At which order in the interaction does each density-matrix bound fail? HMgGeH₃ with Ge–H at 1.9 Å, (6e, 6o)

The model geometry is C3v, with these bond lengths in Å: Mg–Ge 2.59; Mg–H1 1.72; Ge–H2, Ge–H3, Ge–H4 1.55. Angles: Ge–Mg–H1 180°, H2–Ge–Mg 114°. From there Ge–H2, Ge–H3 and Ge–H4 are set to 1.9 Å, the pieces moving rigidly. H is the Coulomb Hamiltonian of 6 electrons in the 6 active orbitals of a ¹A′ CASSCF/def2-SVP solution, with 21 inner orbitals (16 a′, 5 a″) kept full. The orbitals listed are the canonical Hartree–Fock orbitals of this H. This finite model is defined by its integrals in double precision, and its lower bounds say nothing about the continuum.

Orbitals (Cs labels; main atomic weights):
1 (a′): σ(Ge–H); H2/H3/H4 1s 45%, Ge 4p 35%
2 (a′): σ(Ge–H2); Ge 4p 41%, H2 1s 38%
3 (a″): σ(Ge–H3, Ge–H4); H3/H4 1s 58%, Ge 4p 41%
4 (a′): σ*(Ge–H); H2/H3/H4 1s 53%, Ge 4s 25%
5 (a′): σ*(Ge–H2); Ge 4p 56%, H2 1s 28%
6 (a″): σ*(Ge–H3, Ge–H4); Ge 4p 56%, H3/H4 1s 42%

The determinant Φ with occupations |222000⟩ lies at −2276.8673 hartree. E is H's lowest singlet eigenvalue, in millihartree (mEh) from there, and −E will be called the correlation energy. Now let F be Φ's Fock operator and H(λ) = F + λ(H − F), with integrals again in double precision. E(λ) is its lowest singlet eigenvalue minus ⟨Φ|H(λ)|Φ⟩. How do the lower bounds on E(λ)/λ² depend on λ?

Energy bounds are rounded outwards (lower ones down, upper ones up). The gaps and percentages that follow come from the printed numbers, and are rounded up where marked ≤.

⟨H⟩ is linear in the one- and two-electron density matrices (the moments), so its minimum under conditions that every state obeys is a lower bound, here certified in interval arithmetic. The minimizing moments are called the optimum. With annihilators a, occupations n = a†a and their total N, ⟨B†B⟩ ≥ 0 for any linear combination B of monomials aa (D), a†a† (Q) or a†a (G). For aaa (T1) or a†aa (T2), the three-electron terms cancel in ⟨B†B + BB†⟩ ≥ 0. The moments are spin-invariant, and obey the sum rules ⟨X(N − 6)⟩ = ⟨XS_z⟩ = 0 for X = 1 or a†a.

The orbital energies are −468, −397, −397, 238, 313, 313 mEh. As λ → 0, E/λ² tends to the MP2 energy. In it, moving electrons i,j → a,b gives −c(x² + y² − xy)/Δ, with the repulsion integrals x = (i,a|j,b) and y = (i,b|j,a), the rise Δ in orbital energies, and c = 1, 2 or 4 orderings of the indices. The largest terms are:
1,2 → 4,5: (1,4|2,5) = 47 and (1,5|2,4) = 40, so −4×(47² + 40² − 47×40)/1416 = −5.4
1,3 → 4,6: (1,4|3,6) = −47 and (1,6|3,4) = −40, so −4×(47² + 40² − 47×40)/1416 = −5.4
2,2 → 5,5: (2,5|2,5) = 77, so −77²/1420 = −4.2
3,3 → 6,6: (3,6|3,6) = 77, so −77²/1420 = −4.2
2,3 → 4,6: (2,4|3,6) = −31 and (2,6|3,4) = −31, so −4×(31² + 31² − 31×31)/1345 = −2.9
1,1 → 4,4: (1,4|1,4) = 61, so −61²/1412 = −2.6
2,2 → 4,4: (2,4|2,4) = 56, so −56²/1270 = −2.5
From unrounded integrals, all terms add up to −38.82 (uncertified).

Bounds on E/λ², from above by the numerically exact full-CI state Ψ, with each gap as a share of that correlation energy. Pauli caps each spin orbital at one electron, and – was not solved.
λ | weight of Φ | upper | D+Pauli | DQ | DG | DQG | DQG+T1 | DQG+T1+T2
1/32 | 0.99997 | −39.3432 | −22989 (58332%) | −89.1 (126%) | −41.015 (4.2%) | −40.590 (3.2%) | −39.4844 (0.36%) | –
1/16 | 0.99989 | −39.8838 | −11591 (28962%) | −89.4 (124%) | −41.590 (4.3%) | −41.148 (3.2%) | −40.0222 (0.35%) | –
1/8 | 0.9995 | −41.0097 | −5892 (14267%) | −90.1 (120%) | −42.788 (4.3%) | −42.310 (3.2%) | −41.1420 (0.32%) | −41.0099 (≤ 0.00049%)
1/4 | 0.9978 | −43.4576 | −3046 (6909%) | −91.5 (111%) | −45.399 (4.5%) | −44.835 (3.2%) | −43.5761 (0.27%) | −43.4578 (≤ 0.00047%)
1/2 | 0.9888 | −49.3046 | −1628 (3202%) | −94.6 (92%) | −51.65 (4.8%) | −50.862 (3.2%) | −49.4134 (0.22%) | −49.3055 (0.0018%)
1 | 0.921 | −66.8239 | −931 (1293%) | −102.8 (54%) | −70.43 (5.4%) | −69.02 (3.3%) | −67.069 (0.37%) | −66.8366 (0.019%)
2 | 0.097 | −161.060 | −630 (291%) | −372 (131%) | −168.02 (4.3%) | −165.50 (2.8%) | −161.608 (0.34%) | −161.267 (0.13%)
−1/2 | 0.9953 | −31.9519 | −1886 (5803%) | −89.8 (181%) | −33.247 (4.1%) | −32.947 (3.1%) | −32.1221 (0.53%) | −31.9523 (0.0013%)
−1 | 0.986 | −27.1399 | −1079 (3876%) | −105.4 (288%) | −28.292 (4.2%) | −27.972 (3.1%) | −27.3176 (0.65%) | −27.1414 (0.0055%)
seconds at λ = 1 | – | – | 0.06 | 0.1 | 0.1 | 0.2 | 0.3 | 1.2

If a gap in E goes as λᵖ, then doubling λ multiplies the gap in E/λ² by 2ᵖ⁻².
conditions | λ | p
D+Pauli | 1/32 to 1/16 | 2 + log₂(11551.1162/22949.6568) = 1.0
DQ | 1/32 to 1/16 | 2 + log₂(49.5162/49.7568) = 2.0
DG | 1/32 to 1/16 | 2 + log₂(1.7062/1.6718) = 2.0
DQG | 1/32 to 1/16 | 2 + log₂(1.2642/1.2468) = 2.0
DQG+T1 | 1/32 to 1/16 | 2 + log₂(0.1384/0.1412) = 2.0
To judge by these couplings: D+Pauli fails already at first order; DQ, DG, DQG and DQG+T1 get the second-order (MP2) term wrong; DQG+T1+T2 is too tight to measure.

An eigenvalue is the least value of a condition's mean square over B with coefficients of norm 1. These are uncertified, like the moments below (– if above −10⁻⁵).
λ | 1/8 | 1/4 | 1/2 | 1 | 2 | −1/2 | −1
G at the DQ optimum | −0.0066 | −0.027 | −0.11 | −0.45 | −2.0 | −0.050 | −0.19
T1 at the DQG optimum | −0.00004 | −0.00016 | −0.00087 | −0.0071 | −0.14 | −0.00035 | −0.00093
T2 at the DQG optimum | −0.00006 | −0.00028 | −0.0014 | −0.011 | −0.23 | −0.00058 | −0.0016

At λ = 1/4, the DQ optimum violates G, for example on orbitals 4 [σ*(Ge–H)] and 5 [σ*(Ge–H2)]. Take B₁ = a†₅↑a₄↓ and B₂ = a†₄↑a₅↓.
rounded mean of | Ψ | DQ
B₁†B₁ = n₄↓(1−n₅↑) = n₄↓ − n₄↓n₅↑ | 0.0007 | −0.0001
B₂†B₂ = (1−n₄↑)n₅↓ = n₅↓ − n₄↑n₅↓ | 0.0004 | −0.0001
B₁†B₂ = a†₄↓a₅↑a†₄↑a₅↓ = −a†₄↑a†₄↓a₅↓a₅↑ | −0.0003 | −0.0011
The last column's −0.0001 for B₁ is already impossible, and the cross term makes it worse. For B = B₁ + B₂, ⟨B†B⟩ = −0.0001 − 0.0001 − 2×0.0011 = −0.0024, against 0.0005 in Ψ.

At λ = 1/4, the DQG optimum violates T1, for example on orbitals 2 [σ(Ge–H2)], 3 [σ(Ge–H3, Ge–H4)], 4 [σ*(Ge–H)], 5 [σ*(Ge–H2)] and 6 [σ*(Ge–H3, Ge–H4)]. Take B₁ = a₆↑a₅↑a₃↓ and B₂ = a₅↑a₄↑a₂↓ (braces are anticommutators).
rounded mean of | Ψ | DQG
{B₁†, B₁} = n₃↓n₅↑n₆↑ + (1−n₃↓)(1−n₅↑)(1−n₆↑) = 1 − n₃↓ − n₅↑ − n₆↑ + n₃↓n₅↑ + n₃↓n₆↑ + n₅↑n₆↑ | 0.000328 | 0.000263
{B₂†, B₂} = n₂↓n₄↑n₅↑ + (1−n₂↓)(1−n₄↑)(1−n₅↑) | 0.000111 | 0.000040
{B₁†, B₂} = −[n₅↑ + (1−n₅↑)]a†₃↓a†₆↑a₄↑a₂↓ = −a†₃↓a†₆↑a₄↑a₂↓ | −0.000182 | −0.000143
In the last column the cross term's size exceeds the Cauchy–Schwarz limit √(0.000263×0.000040) = 0.000103. For B = B₁ + 2B₂, ⟨B†B + BB†⟩ = 0.000263 + 4×0.000040 − 4×0.000143 = −0.000149, against 0.000044 in Ψ.

At λ = 1/4, the DQG optimum violates T2, for example on orbitals 1 [σ(Ge–H)], 2 [σ(Ge–H2)], 4 [σ*(Ge–H)], 5 [σ*(Ge–H2)] and 6 [σ*(Ge–H3, Ge–H4)]. Take B₁ = a†₅↓a₆↑a₂↑, B₂ = a†₄↓a₆↑a₂↑, B₃ = a†₆↓a₅↑a₁↑ and B₄ = a†₆↓a₄↑a₂↑, with {B₁†, B₃} = {B₂†, B₃} = 0.
rounded mean of | Ψ | DQG
{B₁†, B₁} = n₂↑(1−n₅↓)n₆↑ + (1−n₂↑)n₅↓(1−n₆↑) = n₅↓ − n₂↑n₅↓ + n₂↑n₆↑ − n₅↓n₆↑ | 0.000812 | 0.000844
{B₂†, B₂} = n₂↑(1−n₄↓)n₆↑ + (1−n₂↑)n₄↓(1−n₆↑) | 0.000609 | 0.000553
{B₃†, B₃} = n₁↑n₅↑(1−n₆↓) + (1−n₁↑)(1−n₅↑)n₆↓ | 0.000565 | 0.000552
{B₄†, B₄} = n₂↑n₄↑(1−n₆↓) + (1−n₂↑)(1−n₄↑)n₆↓ | 0.000490 | 0.000490
{B₁†, B₂} = −[n₂↑n₆↑ − (1−n₂↑)(1−n₆↑)]a†₄↓a₅↓ = (1 − n₂↑ − n₆↑)a†₄↓a₅↓ | −0.000314 | −0.000240
{B₁†, B₄} = −[n₂↑ + (1−n₂↑)]a†₆↑a†₆↓a₅↓a₄↑ = −a†₆↑a†₆↓a₅↓a₄↑ | −0.000132 | −0.000097
{B₂†, B₄} = −[n₂↑ + (1−n₂↑)]a†₆↑a†₆↓a₄↓a₄↑ = −a†₆↑a†₆↓a₄↓a₄↑ | −0.000312 | −0.000381
{B₃†, B₄} = [(1−n₆↓) + n₆↓]a†₁↑a†₅↑a₄↑a₂↑ = a†₁↑a†₅↑a₄↑a₂↑ | −0.000299 | −0.000343
For B = B₁ + 2B₂ + 2B₃ + 3B₄, the last column gives ⟨B†B + BB†⟩ = 0.000844 + 4×0.000553 + 4×0.000552 + 9×0.000490 − 4×0.000240 − 6×0.000097 − 12×0.000381 − 12×0.000343 = −0.000556, against 0.000538 in Ψ.

At λ = 2, the DQ optimum violates G, for example on orbitals 1 [σ(Ge–H)] and 4 [σ*(Ge–H)]. For B = a†₄↑a₁↑, B†B = n₁↑(1−n₄↑) = n₁↑ − n₁↑n₄↑ has the mean 0.437 in Ψ, but −0.416 in that optimum.

At λ = −1, the DG optimum violates Q, for example on orbitals 2 [σ(Ge–H2)], 3 [σ(Ge–H3, Ge–H4)], 5 [σ*(Ge–H2)] and 6 [σ*(Ge–H3, Ge–H4)]. Take B₁ = a†₅↑a†₅↓, B₂ = a†₆↑a†₆↓, B₃ = a†₂↑a†₂↓ and B₄ = a†₃↑a†₃↓.
rounded mean of | Ψ | DG
B₁†B₁ = (1−n₅↑)(1−n₅↓) = 1 − n₅↑ − n₅↓ + n₅↑n₅↓ | 0.9942 | 0.9945
B₂†B₂ = (1−n₆↑)(1−n₆↓) = 1 − n₆↑ − n₆↓ + n₆↑n₆↓ | 0.9942 | 0.9945
B₃†B₃ = (1−n₂↑)(1−n₂↓) = 1 − n₂↑ − n₂↓ + n₂↑n₂↓ | 0.0032 | 0.0029
B₄†B₄ = (1−n₃↑)(1−n₃↓) = 1 − n₃↑ − n₃↓ + n₃↑n₃↓ | 0.0032 | 0.0029
B₁†B₂ = a₅↓a₅↑a†₆↑a†₆↓ = a†₆↑a†₆↓a₅↓a₅↑ | 0.0012 | 0.0028
B₁†B₃ = a₅↓a₅↑a†₂↑a†₂↓ = a†₂↑a†₂↓a₅↓a₅↑ | 0.0390 | 0.0444
B₁†B₄ = a₅↓a₅↑a†₃↑a†₃↓ = a†₃↑a†₃↓a₅↓a₅↑ | 0.0143 | 0.0228
B₂†B₃ = a₆↓a₆↑a†₂↑a†₂↓ = a†₂↑a†₂↓a₆↓a₆↑ | 0.0143 | 0.0228
B₂†B₄ = a₆↓a₆↑a†₃↑a†₃↓ = a†₃↑a†₃↓a₆↓a₆↑ | 0.0390 | 0.0444
B₃†B₄ = a₂↓a₂↑a†₃↑a†₃↓ = a†₃↑a†₃↓a₂↓a₂↑ | 0.0016 | 0.0001
For B = B₁ + B₂ − 11B₃ − 11B₄, the last column gives ⟨B†B⟩ = 0.9945 + 0.9945 + 121×0.0029 + 121×0.0029 + 2×0.0028 − 22×0.0444 − 22×0.0228 − 22×0.0228 − 22×0.0444 + 242×0.0001 = −0.2362, against 0.8072 in Ψ.

The DQ gap is 10 times the DG gap with repulsion (λ = 1), and 68 times it with attraction (λ = −1).